Seven quantum particles joined as a network of 18 bonds: bounds from springs

Seven distinguishable particles of mass 1 move in the three-dimensional continuum at zero total momentum. They are bonded along 12, 13, 14, 15, 16, 17, 23, 24, 25, 26, 27, 34, 35, 36, 45, 46, 56, 67, and H = Σpᵢ²/2mᵢ + Σ_bonds v(r), with ħ = 1. Bound the ground-state energy E for v = √r and v = r^(3/2).

Bounds are rounded outwards (lower ones down, upper ones up), and the constants in their formulas in the safe direction. Percentages come from the printed numbers.

If the kinetic energy is at least Σap², with each p conjugate to its bond, then E is at least the sum of the lowest levels e(a) of ap² + v. The naive split divides each particle's 1/2m equally among its bonds. Any springs kr²/2 on the bonds give a split that wastes nothing: if their ground state has ⟨r²⟩ = (3/2)D on a bond, then a = kD²/2 and p = Σₗ⟨rₗ·r⟩pₗ/⟨r²⟩ (optimized Hall–Post). In the tables D, a and e are rounded down in turn, and sums count each bond of a row. For k = 1 the normal modes' z = ω² solve (z − 3)(z − 6)²(z − 7)³ = 0, and are 3, 6, 6, 7, 7, 7, so Σω = ΣD ≈ 14.57.
bonds | naive a | D | a
12, 16, 26 | 1/12 + 1/12 = 1/6 | 0.755928 | 0.285713
13, 14, 15, 23, 24, 25, 36, 46, 56 | 1/12 + 1/10 = 11/60 | 0.792733 | 0.314212
17, 27, 67 | 1/12 + 1/6 = 1/4 | 0.905468 | 0.409936
34, 35, 45 | 1/10 + 1/10 = 1/5 | 0.816496 | 0.333332

For v = √r, scaling gives e(a) ≥ 1.83339 a^(1/5). The best springs obey k ∝ 1/D^(3/4), solved by iteration (0.07 s) and rounded.
bond | naive e | e at k = 1 | tuned k | D | a | e
12 (×3) | 1.281 | 1.42705 | 1 | 0.77151 | 0.29761 | 1.43874
13 (×9) | 1.305 | 1.45445 | 0.96 | 0.81080 | 0.31555 | 1.45568
17 (×3) | 1.389 | 1.53390 | 0.84 | 0.96931 | 0.39461 | 1.52225
34 (×3) | 1.328 | 1.47173 | 0.94 | 0.83770 | 0.32981 | 1.46861
Summing over bonds gives E ≥ 23.739 (naive), 26.38809 (k = 1) and 26.38992 (tuned k). Parabolas α + 0.278 kr²/2 that touch v lie above it, so envelope theory gives Σα + (3/2)Σω ≤ 16.751 + 21.188 × √0.278, and E ≤ 27.923. A Gaussian with variances sD has ⟨H⟩ ≤ 5.2969/s + 21.211 s^(1/4), so E ≤ 26.508 at s = 0.999. Write it as exp(−ρ²/4s). Any function of this hyperradius ρ sees at most −1.1771∇² + 10.407 √ρ in 18 dimensions, the operator that reproduces those terms, so E ≤ 26.485.
Thus 26.38992 ≤ E ≤ 26.485. Relative to the best upper bound, the three splits fall short by 10%, 0.37% and 0.36%, and the envelope misses by 5.4%. Tuning the springs closes 2% of the gap left at k = 1.

For v = r^(3/2), scaling gives e(a) ≥ 2.70809 a^(3/7). The best springs obey k ∝ 1/D^(1/4), solved by iteration (0.07 s) and rounded.
bond | naive e | e at k = 1 | tuned k | D | a | e
12 (×3) | 1.256 | 1.583033 | 1 | 0.760285 | 0.289016 | 1.590851
13 (×9) | 1.308 | 1.648872 | 0.99 | 0.797685 | 0.314969 | 1.650574
17 (×3) | 1.494 | 1.847924 | 0.95 | 0.923644 | 0.405231 | 1.838804
34 (×3) | 1.358 | 1.691148 | 0.98 | 0.822690 | 0.331641 | 1.687466
Summing over bonds gives E ≥ 24.096 (naive), 30.206163 (k = 1) and 30.206529 (tuned k). Parabolas α + 1.53 kr²/2 that touch v lie above it, so envelope theory gives Σα + (3/2)Σω ≤ 4.468 + 21.659 × √1.53, and E ≤ 31.259. A Gaussian with variances sD has ⟨H⟩ ≤ 5.41475/s + 33.2345 s^(3/4), so E ≤ 30.232 at s = 0.418. Functions of its hyperradius see at most −1.20328∇² + 3.84252 ρ^(3/2) in 18 dimensions, so E ≤ 30.226.
Thus 30.206529 ≤ E ≤ 30.226. Relative to the best upper bound, the three splits fall short by 20%, 0.066% and 0.064%, and the envelope misses by 3.4%. Tuning the springs closes 2% of the gap left at k = 1.